Temple and Lehmann bounds for a sum of two powers in the s wave

In the continuum in three dimensions, H = −∇² + V(r) (ħ = 1, mass ½), with V(r) = r³ + 15√r. Bound the lowest level E with ℓ = 0, using N-term polynomials in r times r e^(−2r) or in r² times r e^(−1.25r²) as reduced radial functions. Errors are relative to the kinetic energy.

Bounds are rounded outwards (lower ones down, upper ones up), and Temple's parameter ρ is rounded down. Errors and the gap come from the printed numbers.

Temple's bound, E ≥ ⟨H⟩ − σ²/(ρ − ⟨H⟩) with σ² = ⟨H²⟩ − ⟨H⟩², follows from (H − E)(H − ρ) ≥ 0. It needs a ρ above ⟨H⟩ and no higher than the rest of this sector's spectrum. Interval arithmetic shows V ≥ 44.576 − 0.019881/sinh²(0.47r) − 36.137031 sech²(0.47r). That Pöschl–Teller potential, a constant plus α²s(s − 1)/sinh²(αr) − α²b(b + 1) sech²(αr) with α = 0.47, s = 0.9 and b = 12.3, adds −α²(b − s − 2n)² to that constant for n nodes. It therefore has its second level at 44.576 − (0.47·9.4)² ≈ 25.057, so take ρ = 25. For reference, node counting gives 16.652761 < E < 16.652762, with a kinetic energy near 3.89. The tables give the N-term Ritz upper bound, that state's variance and Temple bound, and Lehmann's lower bound. Brackets give errors from the middle of the node count's interval.

For u = r e^(−2r), Hu/u = 4/r − 4 + 15√r + r³. ⟨1/r⟩ = 2, ⟨√r⟩ = 15√π/32 ≈ 0.830838 and ⟨r³⟩ = 15/16 = 0.9375, so ⟨H⟩ ≈ 17.4001. The square is 16/r² − 32/r + 120/√r + 16 − 120√r + 225r + 8r² − 8r³ + 30r^(7/2) + r⁶, so ⟨H²⟩ ≈ 128.00 − 64.00 + 159.52 + 16.00 − 99.70 + 168.75 + 6.00 − 7.50 + 33.74 + 4.92 ≈ 345.73 and σ² ≈ 42.97. Temple subtracts 42.97/7.600 ≈ 5.654.
With u normalized and ru added, the matrices of 1, H and H² are S ≈ [[1, 0.75], [0.75, 0.75]], H ≈ [[17.4001, 13.311], [13.311, 15.7288]] and G ≈ [[345.729, 235.579], [235.579, 378.96]]. From the unrounded entries, Ritz's equation is λ² − 46.9991λ + 514.662 ≈ 0. Lehmann's bound, the best Temple bound in the span, is the root below ρ of det(G − ρH − λ(H − ρS)), here λ² − 102.574λ + 1234.44 ≈ 0.
N | Ritz | its σ² | its Temple bound | Lehmann
1 | 17.41 (19%) | 43.0 | 11.74 (126%) | 11.74 (126%)
2 | 17.38 (19%) | 51.4 | 10.63 (155%) | 13.92 (70%)
3 | 16.90 (6.4%) | 12.37 | 15.37 (33%) | 16.32 (8.6%)
4 | 16.683 (0.78%) | 2.75 | 16.35 (7.8%) | 16.576 (2.0%)
6 | 16.666 (0.34%) | 2.00 | 16.42 (6.0%) | 16.613 (1.0%)
8 | 16.65329 (0.014%) | 0.165 | 16.633 (0.51%) | 16.6487 (0.10%)
At N = 8 (0.1 s), the Ritz state's innermost 1% of probability carries 51% of σ², and its outermost 1% carries 42%. The node count's ρ = 25.57 would take Lehmann's bound to 16.6497 (0.079%).

For u = r e^(−1.25r²), Hu/u = 7.5 + 15√r − 6.25r² + r³. ⟨√r⟩ ≈ 0.8247363, ⟨r²⟩ = 3/5 = 0.6 and ⟨r³⟩ = 0.32√10/√π ≈ 0.5709197, so ⟨H⟩ ≈ 16.691964. The square is 56.25 + 225√r + 225r − 93.75r² − 187.5r^(5/2) + 15r³ + 30r^(7/2) + 39.0625r⁴ − 12.5r⁵ + r⁶, so ⟨H²⟩ ≈ 56.25000 + 185.56567 + 160.57117 − 56.25000 − 108.24664 + 8.56380 + 17.36181 + 23.43750 − 8.56380 + 0.84000 ≈ 279.5295 and σ² ≈ 0.9078. Temple subtracts 0.9078/8.308 ≈ 0.1093.
Adding r²u gives S ≈ [[1, 0.6], [0.6, 0.6]], H ≈ [[16.692, 10.0948], [10.0948, 12.2719]] and G ≈ [[279.53, 171.047], [171.047, 263.523]]. From the unrounded entries, Ritz's equation is λ² − 42.38853λ + 428.8997 ≈ 0. Lehmann's is λ² − 44.74998λ + 467.0897 ≈ 0.
N | Ritz | its σ² | its Temple bound | Lehmann
1 | 16.692 (1.0%) | 0.908 | 16.582 (1.8%) | 16.582 (1.8%)
2 | 16.6891 (0.93%) | 0.885 | 16.582 (1.8%) | 16.582 (1.8%)
3 | 16.6631 (0.27%) | 0.408 | 16.614 (1.0%) | 16.621 (0.82%)
4 | 16.6576 (0.12%) | 0.2553 | 16.626 (0.69%) | 16.629 (0.61%)
6 | 16.6543 (0.040%) | 0.118 | 16.640 (0.33%) | 16.640 (0.33%)
8 | 16.65337 (0.016%) | 0.0664 | 16.6454 (0.19%) | 16.6455 (0.19%)
At N = 8 (0.2 s), the Ritz state's innermost 1% of probability carries 46% of σ², and its outermost 1% carries 7%.

With ρ = 25, the tables give at best 16.6487 ≤ E ≤ 16.65329, a gap of 0.12%.